A two-dimensional negative trion: bounding the angular correlation from both sides by a moment bootstrap

Particles 1, 2 and 3 move in the xy plane with masses 1, 1 and 10 and charges −1, −1 and 1, and their centre of mass is at rest. The distances of 1 and 2 from 3 are a and b, and from each other u. Throughout, ∇² stands for Σ∇ᵢ²/mᵢ and ∇f·∇g for Σ∇ᵢf·∇ᵢg/mᵢ, summed over the moving particles. E is the ground-state energy. In units with ħ = 1, in which the Coulomb energy of unit charges at unit distance is 1,
  H = −∇²/2 + V, with V = −1/a − 1/b + 1/u.
Take it as known from a trial state that E ≤ −2.0295. The trial state's other means are not bounds, however. The task is to bound the angular correlation in the exact state, without a basis set.

Use Hylleraas's coordinates s = a + b, t = a − b and u. Let p = ab, and let c = (a² + b² − u²)/(2ab) be the cosine of the angle at 3. So V = 1/u − s/p, and the configurations are |t| ≤ u ≤ s. The lowest state is unique and has no nodes, so it is a function of s, t and u that is even in t. With Δ = ∇²,
  |∇s|² = 11/5 + c/5, |∇t|² = 11/5 − c/5, |∇u|² = 2, ∇s·∇t = 0, ∇s·∇u = s(1 − c)/u, ∇t·∇u = t(1 + c)/u, Δs = 11s/(10p), Δt = −11t/(10p), Δu = 2/u.
The quantity to bound is the mean of O = c. In the trial state, which comes from a large variational calculation, this mean is about −0.077 (computed).

Let ψ be the lowest state, ⟨X⟩ the mean of X with weight |ψ|², and g = ∇ ln ψ. For any function f, ⟨f(H − E)⟩ = 0, which after integrating by parts reads
  ⟨f|g|²/2 + f(V − E) − Δf/4⟩ = 0.
For any vector field Y, integrating by parts gives
  ⟨Y·g + div Y/2⟩ = 0,
where div(h∇v) = ∇h·∇v + hΔv. Here Y and ∇f must stay bounded near the charges, have no jumps, and grow at most like a power, so that no boundary term is left. The bootstrap keeps a few of these identities, forgets that they come from a wave function, and allows any probability distribution of the configuration and of g that satisfies them. The bound is the most extreme mean of any allowed distribution. An identity that this distribution already satisfies can't improve it alone. One that it violates may not either, if other distributions tie with it. To prove a bound, add the identities with multipliers, so that f and Y become sums, and κ multiplies the virial theorem, ⟨|g|²/2 − V′/2⟩ = 0, where V′ is the derivative of V with respect to a dilation, which multiplies each term by its degree in length. Completing the square in g gives
  ⟨f(V − E) − κV′/2 − Δf/4 + div Y/2 − |Y|²/(2(f + κ))⟩ ≤ 0, provided that f ≥ 0 and f + κ ≥ 0.
As f ≥ 0, this stays true with E raised to −2.0295. Call the function in these brackets U. Then if O + U ≥ C everywhere, ⟨O⟩ ≥ C, and if O − U ≤ C everywhere, ⟨O⟩ ≤ C. “Proved” means that this was verified rigorously for all configurations by Bernstein subdivision. Proved bounds are rounded outwards. Limits are for ε → 0⁺, and a vanishing probability can still add to a mean that is large there. The distributions are rounded, so they meet even the kept identities only to within about 3% of their terms.

Each round scans a list of 25 simple identities for single additions, taking each f with its matching Y. It also looks for groups, by adding all the identities up to some degree and, if they gain, dropping the least useful in turn. It sets aside additions that gain too little, are numerically doubtful, or would bring more than 8 new identities or 18 in all. Of the rest it keeps the one with the largest estimate of ln(old gap/new gap)/(n + 1), even if another has a better bound. Here n is the number of identities added, and the gap is to the trial state's mean of O. Any other additions shown are picked afterwards, and only if their bounds are worse and don't nearly tie.

First the lower bound. Start with (1) and (2):
  (1) f = 1: ⟨|g|²⟩/2 + ⟨1/u⟩ − ⟨s/p⟩ − E = 0.
  (2) Y = ∇s: ⟨∇s·g⟩ + 11⟨s/p⟩/20 = 0.
These alone give nothing beyond the range of O itself (computed).

Round 1. Some of the candidate identities:
  (3) The virial theorem, from ⟨[H, G]⟩ = 0 for the generator G of dilations: ⟨|g|²⟩/2 + ⟨1/u⟩/2 − ⟨s/p⟩/2 = 0.
  (4) f = su: ⟨su|g|²⟩/2 + ⟨s(c − 2)/u⟩/2 + ⟨s⟩ − 11⟨su/p⟩/40 − ⟨s²u/p⟩ − E⟨su⟩ = 0.
  (5) Y = su∇s: ⟨su∇s·g⟩ + ⟨s²(1 − c)/u⟩/2 + ⟨u(11 + c)⟩/10 + 11⟨s²u/p⟩/20 = 0.
  (6) f = t²: ⟨t²|g|²⟩/2 + ⟨c − 11⟩/10 + ⟨t²/u⟩ + 11⟨t²/p⟩/20 − ⟨st²/p⟩ − E⟨t²⟩ = 0.
  (7) Y = t²∇s: ⟨t²∇s·g⟩ + 11⟨st²/p⟩/20 = 0.
  (8) Y = ∇u: ⟨∇u·g⟩ + ⟨1/u⟩ = 0.
Adding identities to those kept so far would give (computed):
  (3): no gain (meaning under about 1% of what is left to gain)
  (4) and (5): no gain
  (6) and (7): no gain
  (8): ⟨O⟩ ≥ −0.37
Keep (8). With f = 0.467 and Y = 0.85∇s − 0.465∇u, ⟨O⟩ ≥ −0.38 is proved.
One more round was tried, but did not end in a better proved bound.

Now the upper bound. Start with (1) and (2).
These alone give nothing beyond the range of O itself (computed).

Round 1. Some of the candidate identities:
  (9) Y = u∇u: ⟨u∇u·g⟩ + 2 = 0.
  (10) Y = t∇t: ⟨t∇t·g⟩ + ⟨11 − c⟩/10 − 11⟨t²/p⟩/20 = 0.
  (11) f = s: ⟨s|g|²⟩/2 + ⟨s/u⟩ − 11⟨s/p⟩/40 − ⟨s²/p⟩ − E⟨s⟩ = 0.
  (12) Y = s∇s: ⟨s∇s·g⟩ + ⟨11 + c⟩/10 + 11⟨s²/p⟩/20 = 0.
  (13) Y = s∇u: ⟨s∇u·g⟩ + ⟨s(3 − c)/u⟩/2 = 0.
Adding identities to those kept so far would give (computed):
  (8): no gain
  (3), (8), (9), (10), (11), (12) and (13): ⟨O⟩ ≤ 0.49
  (3): no gain
Keep (3), (8), (9), (10), (11), (12) and (13). Leaving one of them out would give, for example (computed):
  (3), (8), (9), (10), (11) and (12) alone: ⟨O⟩ ≤ 0.74
  (8), (9), (10), (11), (12) and (13) alone: ⟨O⟩ ≤ 0.60
With f = 0.42s, Y = (0.42 + 0.4s)∇s − 0.37t∇t + (0.38 − 0.4s + 0.44u)∇u and κ = 0.2, ⟨O⟩ ≤ 0.51 is proved.

Round 2. Some of the candidate identities:
  (14) Y = u∇s: ⟨u∇s·g⟩ + ⟨s(1 − c)/u⟩/2 + 11⟨su/p⟩/20 = 0.
  (15) f = u²: ⟨u²|g|²⟩/2 − 2 + ⟨u⟩ − ⟨su²/p⟩ − E⟨u²⟩ = 0.
  (16) Y = u²∇u: ⟨u²∇u·g⟩ + 3⟨u⟩ = 0.
  (17) Y = tu∇t: ⟨tu∇t·g⟩ + ⟨t²(1 + c)/u⟩/2 + ⟨u(11 − c)⟩/10 − 11⟨t²u/p⟩/20 = 0.
  (18) Y = t²∇u: ⟨t²∇u·g⟩ + ⟨t²(2 + c)/u⟩ = 0.
  (19) Y = u²∇s: ⟨u²∇s·g⟩ + ⟨s(1 − c)⟩ + 11⟨su²/p⟩/20 = 0.
  (20) f = u: ⟨u|g|²⟩/2 − ⟨1/u⟩/2 + 1 − ⟨su/p⟩ − E⟨u⟩ = 0.
Adding identities to those kept so far would give (computed):
  (14): ⟨O⟩ ≤ 0.48
  (4), (5), (6), (14), (15), (16), (17) and (18): ⟨O⟩ ≤ 0.22
  (15) and (19): no gain
  (14) and (20): ⟨O⟩ ≤ 0.47
Keep (4), (5), (6), (14), (15), (16), (17) and (18). Leaving one of them out would give, for example (computed):
  (4), (5), (6), (14), (15), (16) and (17) alone: ⟨O⟩ ≤ 0.31
  (4), (6), (14), (15), (16), (17) and (18) alone: ⟨O⟩ ≤ 0.44
With f = 0.003 + 0.656s + 0.27su + 0.13t² − 0.212u², Y = (0.62 + 1.1s − 0.4u + 0.2su)∇s + (−0.5t − 0.142tu)∇t + (−0.098 − 0.3s + 0.64u + 0.14t² − 0.152u²)∇u and κ = 0.3, ⟨O⟩ ≤ 0.23 is proved.
One more round was tried, but did not end in a better proved bound.

Together, −0.38 ≤ ⟨O⟩ ≤ 0.23.